Delsarte–Yudin bounds for 14 pure states on ℂP³ with the long-range repulsion −√r

N = 14 pure states of a system with 4 levels act as classical particles. Unit vectors x and y have the distance r = √(1 − |⟨x,y⟩|²). The energy E sums −√r over all 91 pairs, and E₀ is its minimum.

Bounds are rounded outwards (lower ones down, upper ones up). Gaps come from the printed bounds.

With t = |⟨x,y⟩|², a pair has f(t) = −(1 − t)^(1/4). The zonal polynomials of ℂP³ are P₁ = (4t − 1)/3, P₂ = (15t² − 10t + 1)/6, P₃ = (56t³ − 63t² + 18t − 1)/10, P₄ = (210t⁴ − 336t³ + 168t² − 28t + 1)/15, … By the addition theorem, each structure factor S_k = 1 + (1/7) Σ_pairs P_k(t) is a sum of squares. For h = Σ c_k P_k,
E = 98 c₀ − 7 h(1) + Σ_pairs (f − h) + 7 Σ_(k≥1) c_k S_k,
so E₀ ≥ 98 c₀ − 7 h(1) if h ≤ f and c₁, c₂, … ≥ 0.

Where should h touch f? The uniform moments are ⟨t^j⟩ = 1/4, 1/10, … If S₁ to S_m vanished, a particle's 13 partners would have Σ t^j = 14⟨t^j⟩ − 1 = 5/2, 2/5, … up to j = m. Rule m, the Gauss or Radau quadrature for these sums, puts w partners at each root t of a polynomial. As f's derivatives are nonnegative, its Hermite interpolant there is an h ≤ f. Each has c_k ≥ 0, and proves E₀ ≥ 7 Σ w f. The last column is the rule's own 1 + Σ w P_(m+1)(t), which no real configuration can make negative. All entries are calculated from the unrounded t and w.
m | polynomial | t (w) | f(t) | lower bound | S_(m+1)
1 | 26t − 5 | 5/26 (13) | −0.9480 | −86.2687 | 0.20
At m = 2 the rule needs w = −2.6 at t = 0. Rule 1 has S₃ = 1.7, S₄ = 0.76, S₅ = 0.92, S₆ = 1.2, S₇ = 0.88, and nothing negative up to k = 12, so by duality those degrees add nothing.

The tangent at t = 0.2 is, to 6 decimals,
h = −0.945742 + 0.295544(t − 0.2)
= −1.00485 + 0.295544t
= −0.930964 + 0.221658 P₁.
Here f − h = (t − 0.2)² f⁽²⁾(ξ)/2 ≥ 0, h(1) = −0.709306 and E₀ ≥ −86.270.

The best of 1000 numerical descents has, numerically, 6 kinds of site (3 + 3 + 3 + 3 + 1 + 1), with t from 0.152 to 0.257. Its verified energy gives −86.2687 ≤ E₀ ≤ −86.2559. Random positions average −84.000, so the correlation energy (the amount that the upper bound saves) is 2.256. Relative to the correlation energy, the gap is 0.57% at degree 1.

Of the remaining gap of 0.0128, Σ (f − h) supplies 89.0% (all shares are uncertified, and from unrounded values). Here the trial's pairs are assigned to the relaxed optimum's nearest shell in t:
r | partners, relaxed | partners, trial | share of gap
0.899 | 13.0 | 13 | 89.0%
The S_k supply 11.0%. Forbidding P_k at degree 1 adds the last column to the relative gap. A 0 means zero within the solvers' tolerance.
k | c_k | relaxed S_k | trial S_k | share of gap | loss
1 | 0.220 | 0 | 0.00090 | 11.0% | 210%

No slack term can exceed the gap, so a ground state has every r ≥ 0.73 (by interval bounds on the last f − h; the trial's least is 0.862) and S₁ ≤ 0.0128/(7c₁) ≤ 0.0084.